Bazley's bounds for two particles in a two-dimensional trap, with Rydberg-dressed repulsion

Two particles in ℝ² have H = ½(p₁² + p₂² + r₁² + r₂²) + V in oscillator units, with V = 30/(64 + r⁶) at distance r. E is the lowest level with relative angular momentum 1 (as for polarized fermions) and an unexcited centre of mass.

Bounds are rounded outwards (lower ones down, upper ones up). Gaps come from the printed numbers.

Write the state as f(r) times the free r exp(−r²/4). On f, H = 3 + K + V, and means ⟨…⟩ have the weight r³ exp(−r²/2). Here Krᵏ = k rᵏ − k(k + 2) rᵏ⁻², so Kr² = −8 + 2r². ⟨Krᵏ⟩ = 0 gives ⟨r²⟩ = 4, ⟨r⁴⟩ = 24, ⟨r⁶⟩ = 192, ⟨r⁸⟩ = 1920 and ⟨r¹⁰⟩ = 23040.

K has eigenfunctions f₀ = 1 and f₁ = 1 − (1/4)r², at 0 and 2, and ⟨f₁²⟩ = ⟨1 − (1/2)r² + (1/16)r⁴⟩ = 1 − 2 + 3/2 = 1/2. If P projects on the first n, Schwarz's inequality gives Bazley's V ≥ P(PV⁻¹P)⁻¹P. K plus this smaller operator is an n × n matrix with all other levels untouched, so its levels are lower bounds. V⁻¹ = (64 + r⁶)/30 needs
⟨f₀|64 + r⁶|f₀⟩ = ⟨64 + r⁶⟩ = 64 + 192 = 256
⟨f₀|64 + r⁶|f₁⟩ = ⟨64 − 16r² + r⁶ − (1/4)r⁸⟩ = 64 − 64 + 192 − 480 = −288
⟨f₁|64 + r⁶|f₁⟩ = ⟨64 − 32r² + 4r⁴ + r⁶ − (1/2)r⁸ + (1/16)r¹⁰⟩ = 704.
Normalized, V⁻¹ ≈ [[8.533, −13.58], [−13.58, 46.93]], which is inverted before rounding.
n = 1 gives the level 30/256 ≈ 0.117 < 2, so E − 3 ≥ 0.117.
For n = 2, inverting and adding K gives [[0.217, 0.063], [0.063, 2.039]], with lowest eigenvalue 1.128 − √(0.911² + 0.063²) ≈ 0.215 < 4, so E − 3 ≥ 0.214.

Rayleigh–Ritz in the same functions gives upper bounds. Here are the bounds on E − 3, with gaps relative to V's shift of this level, about 0.264.
n | lower | upper | gap
1 | 0.117 | 0.276 | 60%
2 | 0.214 | 0.266 | 20%
4 | 0.2612 | 0.2646 | 1.3%
8 | 0.2632 | 0.2645 | 0.49%
16 | 0.264433 | 0.264488 | 0.021%
32 | 0.26448735 | 0.26448786 | 0.00019%
Inner projections and Rayleigh–Ritz on 24 powers of r, odd ones included (0.29 s), give 0.264487797 ≤ E − 3 ≤ 0.264487860. Altogether 3.264487797 ≤ E ≤ 3.26448786.